Ising network of six spins with a mode that reaches three spins

With Pauli matrices X, Y, Z, and no cut-off on the quanta, whose energy is the unit,
H = h + a†a + gV(a + a†), g = 0.4,
h = 0.25(X₁ + X₂ + X₃ + X₄ + X₅ + X₆) + 0.5(Z₁Z₂ + Z₂Z₃ + Z₃Z₄ + Z₃Z₅ + Z₃Z₆ + Z₄Z₅ + Z₄Z₆ + Z₅Z₆),
V = X₁ + X₄ + X₆.
Enclose the lowest energy E.

Bounds are rounded outwards (lower ones down, upper ones up). Gaps come from the printed numbers.

h has the lowest level −2.501. With |A|² = A†A, dropping |a + gV|² leaves h − 0.16V² ≥ −3.686, where
V² = 3 + 2(X₁X₄ + X₁X₆ + X₄X₆).
The bound ignores the commutators
C = [h, V] = i(Y₁Z₂ + Z₃Y₄ + Z₃Y₆ + Y₄Z₅ + Y₄Z₆ + Z₄Y₆ + Z₅Y₆),
D = [V, C] = −2(Z₁Z₂ + Z₃Z₄ + Z₃Z₆ + Z₄Z₅ + Z₅Z₆) + 4(Y₄Y₆ − Z₄Z₆),
C†C = 7 + 2(Z₃Z₄ + Z₃Z₆ + Z₄Z₅ + X₄X₆ + Z₅Z₆) + 4(Z₃Z₅ + Y₄Y₆) + 2(Y₁Z₂Z₃Y₄ + Y₁Z₂Z₃Y₆ + Y₁Z₂Y₄Z₅ + Y₁Z₂Y₄Z₆ + Y₁Z₂Z₄Y₆ + Y₁Z₂Z₅Y₆) + 4Z₃Y₄Z₅Y₆.

Eigenstates have ⟨[H, Va]⟩ = ⟨(C − V)a − gV²⟩ = 0. Adding cg times this and its adjoint turns the square into |a + g(1 − c)V − gcC|², and leaves h − g²[(1 + c²)V² − c(1 − c)D + c²C†C]. Its lowest level, a lower bound on E for any c, is at least −3.668 at c = 0.03, −3.659 at 0.05, −3.649 at 0.1, −3.656 at 0.15 and −3.678 at 0.2 (near the best of eleven values tried, 30 ms in all). For c = 0.1 the operator is
h − 0.1616V² + 0.0144D − 0.0016C†C = −0.496 + 0.25(X₁ + X₂ + X₃ + X₄ + X₅ + X₆) + 0.4712Z₁Z₂ − 0.3232(X₁X₄ + X₁X₆) + 0.5Z₂Z₃ + 0.468(Z₃Z₄ + Z₃Z₆ + Z₄Z₅ + Z₅Z₆) + 0.4936Z₃Z₅ − 0.3264X₄X₆ + 0.0512Y₄Y₆ + 0.4424Z₄Z₆ − 0.0032(Y₁Z₂Z₃Y₄ + Y₁Z₂Z₃Y₆ + Y₁Z₂Y₄Z₅ + Y₁Z₂Y₄Z₆ + Y₁Z₂Z₄Y₆ + Y₁Z₂Z₅Y₆) − 0.0064Z₃Y₄Z₅Y₆.

The adiabatic bound works with the coordinate q = (a + a†)/2 instead. The zero-point energy of an oscillator of frequency κ gives a†a ≥ (1 − κ²)q² − (1 − κ)/2, and what is left can be minimized at each q. The lowest level of h + 0.8qV is concave in q, so it lies above its chords, and its slope is at most 2.4 in size. At q = −1.4, −1.2, …, 1.4 it is at least −4.074, −3.636, −3.213, −2.815, −2.461, −2.194, −2.22, −2.502, −2.863, −3.265, −3.69, −4.13, −4.579, −5.034, −5.494. With κ = 0.2 the worst piece is −2.304 − 2.275q + 0.96q² − 0.4, at q ≈ 1.185, so E ≥ −4.052. A finer and wider grid gives −4.052 at κ = 0.2, and a coherent state at q = 1.15 gives E ≤ −3.596.

Ritz gives −3.097 with 1 quantum, −3.385 with 2, −3.580 with 4 and −3.611105 with 8. From below, E ≥ x if every 64×64 pivot Fₙ = h + n − x − (n + 1)g²VFₙ₊₁⁻¹V is positive, where a completed square shows Fₙ ≥ n/2 for large n. With that and Ritz at 20 quanta, E is in [−3.6111840, −3.6111839] (0.1 s). Relative to the shift from h's level (≈ 1.11) the gaps are 6.7% (square), 3.4% (commutator) and 40% (adiabatic).

uncertified means | h | V² | D | C†C
lowest level at c = 0 | −2.39 | 8.09 | 4.50 | 5.83
at c = 0.1 | −2.36 | 8.25 | 3.77 | 5.83
Ritz state, with ⟨a†a⟩ ≈ 1.3 | −2.31 | 8.40 | 2.99 | 6.16

As g varies, with the lower bounds on the left:
g | square | commutator (c) | adiabatic (κ) | E | coherent state
0.1 | −2.566 | −2.561 (0.15) | −2.737 (0.75) | [−2.554, −2.553] | −2.546
0.2 | −2.769 | −2.751 (0.15) | −3.044 (0.5) | [−2.729, −2.728] | −2.709
0.3 | −3.135 | −3.105 (0.15) | −3.466 (0.3) | [−3.070, −3.069] | −3.049
0.4 | −3.686 | −3.649 (0.1) | −4.052 (0.2) | [−3.612, −3.611] | −3.596
0.6 | −5.372 | −5.340 (0.05) | −5.786 (0.1) | [−5.310, −5.309] | −5.302
0.8 | −7.828 | −7.804 (0.05) | −8.270 (0.05) | [−7.783, −7.782] | −7.779